A quantum dot of eleven unit cubes in two layers

Layer 1:
· · A ·
· · B ·
C D E F
· · · ·

Layer 2:
· · · ·
· G H ·
I · J ·
· · K ·

Layers are stacked along z, with x to the right and y up the page. Bound the lowest eigenvalue λ of the continuum −∇² in the union of A to K, with ψ = 0 on its surface. Then bound the probabilities of some well-occupied cubes.

Bounds, including those on probabilities, are rounded outwards (lower ones down, upper ones up). Gaps and the probabilities' ranges come from the printed bounds.

Enlarging the dot lowers λ, so the enclosing 4×4×2 box gives λ ≥ π²(1/16 + 1/16 + 1/4) ≥ 3.701. The ball of the same volume 11, with a radius just under 1.3797, lies lower too (Faber–Krahn), so λ ≥ π²/1.3797² ≥ 5.184. Along a wall-to-wall chord of length ℓ, the kinetic energy is at least π²/ℓ² per unit probability. Summed over the axis-parallel chords through a point, 1/ℓ² is 1/16 + 1/9 + 1/4 = 61/144 in E; 1/9 + 1/4 + 1/4 = 11/18 in H; 1/16 + 1/4 + 1 = 21/16 in C; 1/9 + 1/4 + 1 = 49/36 in B and J; 1/16 + 1 + 1 = 33/16 in D and F; 1/9 + 1 + 1 = 19/9 in A and K; and no less in G and I. So λ ≥ 61π²/144 ≥ 4.180.

A plane section, which costs at least its own lowest level (certified separately), can replace two of the chords. Each cube then pays for its section and for the chord normal to it.

normal | sections and their lower bounds | a cheapest cube | λ ≥
x | ABEHJK 4.49; CI 12.33; D, F, G 19.73 | E: 4.49 + π²/16 | 5.10
y | CDEFIJ 7.99; BGH 9.58; A, K 19.73 | E: 7.99 + π²/9 | 9.08
z | ABCDEF 7.94; GHJK 9.35; I 19.73 | B: 7.94 + π²/4 | 10.40

The inscribed 1×2×2 box BEHJ gives λ ≤ 3π²/2 ≤ 14.81. A better trial state mixes the normalized ground states of four boxes, each extended by zero: u₁ on BEHJ (1×2×2, level 14.81), u₂ on CDEF (4×1×1, level 20.36), u₃ on ABE (1×3×1, level 20.84) and u₄ on GH (2×1×1, level 22.21). Where they overlap, (∫uᵢuⱼ, ∫∇uᵢ·∇uⱼ) is (0.208, 1.16) for u₁u₂; (0.486, 6.54) for u₁u₃; (0.216, 1.61) for u₁u₄; (0.207, 2.41) for u₂u₃. These are rounded to the safe side, and ψ = 10u₁ + 3u₂ + u₃ + 2u₄ has ∫ψ² ≥ 146.082 and ∫|∇ψ|² ≤ 2053.18, so λ ≤ 14.06.

Hersch's method gives each shared face its own number p, and adds p∫ψ² over that face to the energy on one side and −p∫ψ² on the other, which changes nothing in total. Each cube then separates into intervals with these Robin coefficients at their ends (∞ at walls), and λ is at least the lowest cube's level. The table gives each interval's two coefficients and its ground state, with rounded constants and coordinates measured within the cube, and adds up the exact levels, each rounded down.

cube | x ends: ground state | y | z | level ≥
A | (∞, ∞): sin(πx) | (−2.8, ∞): sinh(2.78(1−y)) | (∞, ∞): sin(πz) | 9.86 − 7.72 + 9.86 = 12.00
B | (∞, ∞): sin(πx) | (−1, 2.8): sinh(0.797(1−y) + 0.29) | (∞, −0.1): sin(1.50z) | 9.86 − 0.64 + 2.26 = 11.48
C | (∞, −2.1): sinh(2.03x) | (∞, ∞): sin(πy) | (∞, 2.8): sin(2.43z) | −4.12 + 9.86 + 5.89 = 11.63
D | (2.1, −2.8): cosh(2.80x + 0.97) | (∞, ∞): sin(πy) | (∞, ∞): sin(πz) | −7.86 + 9.86 + 9.86 = 11.86
E | (2.8, 2.8): cos(1.93x − 0.97) | (∞, 1): sin(2.03y) | (∞, 0.7): sin(1.92z) | 3.73 + 4.11 + 3.68 = 11.52
F | (−2.8, ∞): sinh(2.78(1−x)) | (∞, ∞): sin(πy) | (∞, ∞): sin(πz) | −7.72 + 9.86 + 9.86 = 12.00
G | (∞, −2.8): sinh(2.78x) | (∞, ∞): sin(πy) | (∞, ∞): sin(πz) | −7.72 + 9.86 + 9.86 = 12.00
H | (2.8, ∞): sin(2.43(1−x)) | (0.3, ∞): sin(1.74(1−y)) | (0.1, ∞): sin(1.63(1−z)) | 5.89 + 3.03 + 2.66 = 11.58
I | (∞, ∞): sin(πx) | (∞, ∞): sin(πy) | (−2.8, ∞): sinh(2.78(1−z)) | 9.86 + 9.86 − 7.72 = 12.00
J | (∞, ∞): sin(πx) | (2.8, −0.3): sin(0.938y + 0.32) | (−0.7, ∞): sin(0.921(1−z)) | 9.86 + 0.87 + 0.84 = 11.57
K | (∞, ∞): sin(πx) | (∞, −2.8): sinh(2.78y) | (∞, ∞): sin(πz) | 9.86 − 7.72 + 9.86 = 12.00

Hence λ ≥ 11.48, set by B, which beats the planes' 10.40. Subdividing tightens this. Each row below uses the optimal p on its grid for the lower bound, and Rayleigh–Ritz with piecewise triquadratic functions for the upper one. Graded parts grow as 1:3:5 from both ends.

parts per side | numbers p | functions | lower | upper | gap/upper | time
1 | 11 | 23 | 11.59 | 13.19 | 12% | 10 ms
2 equal | 176 | 399 | 11.83 | 12.89 | 8.2% | 30 ms
4 equal | 1760 | 4319 | 12.24 | 12.76 | 4.1% | 0.4 s
4 graded | 1760 | 4319 | 12.39 | 12.73 | 2.7% | 0.3 s
6 graded | 6336 | 15983 | 12.53 | 12.70 | 1.3% | 1.9 s

Add a potential ±v where the ground state has probability P. As a trial state it gives λ(±v) ≤ λ ± vP, so with λ ≤ 12.70, Hersch's lower bounds on λ(+v) and λ(−v) confine P.

place | v | λ(+v) ≥ | λ(−v) ≥ | proved range of P | best trial state
E | 5 | 13.63 | 10.01 | 18.6% to 53.8% | 35.2%
J | 5 | 13.14 | 10.98 | 8.8% to 34.4% | 20.3%
H | 5 | 13.05 | 10.84 | 7.0% to 37.2% | 19.8%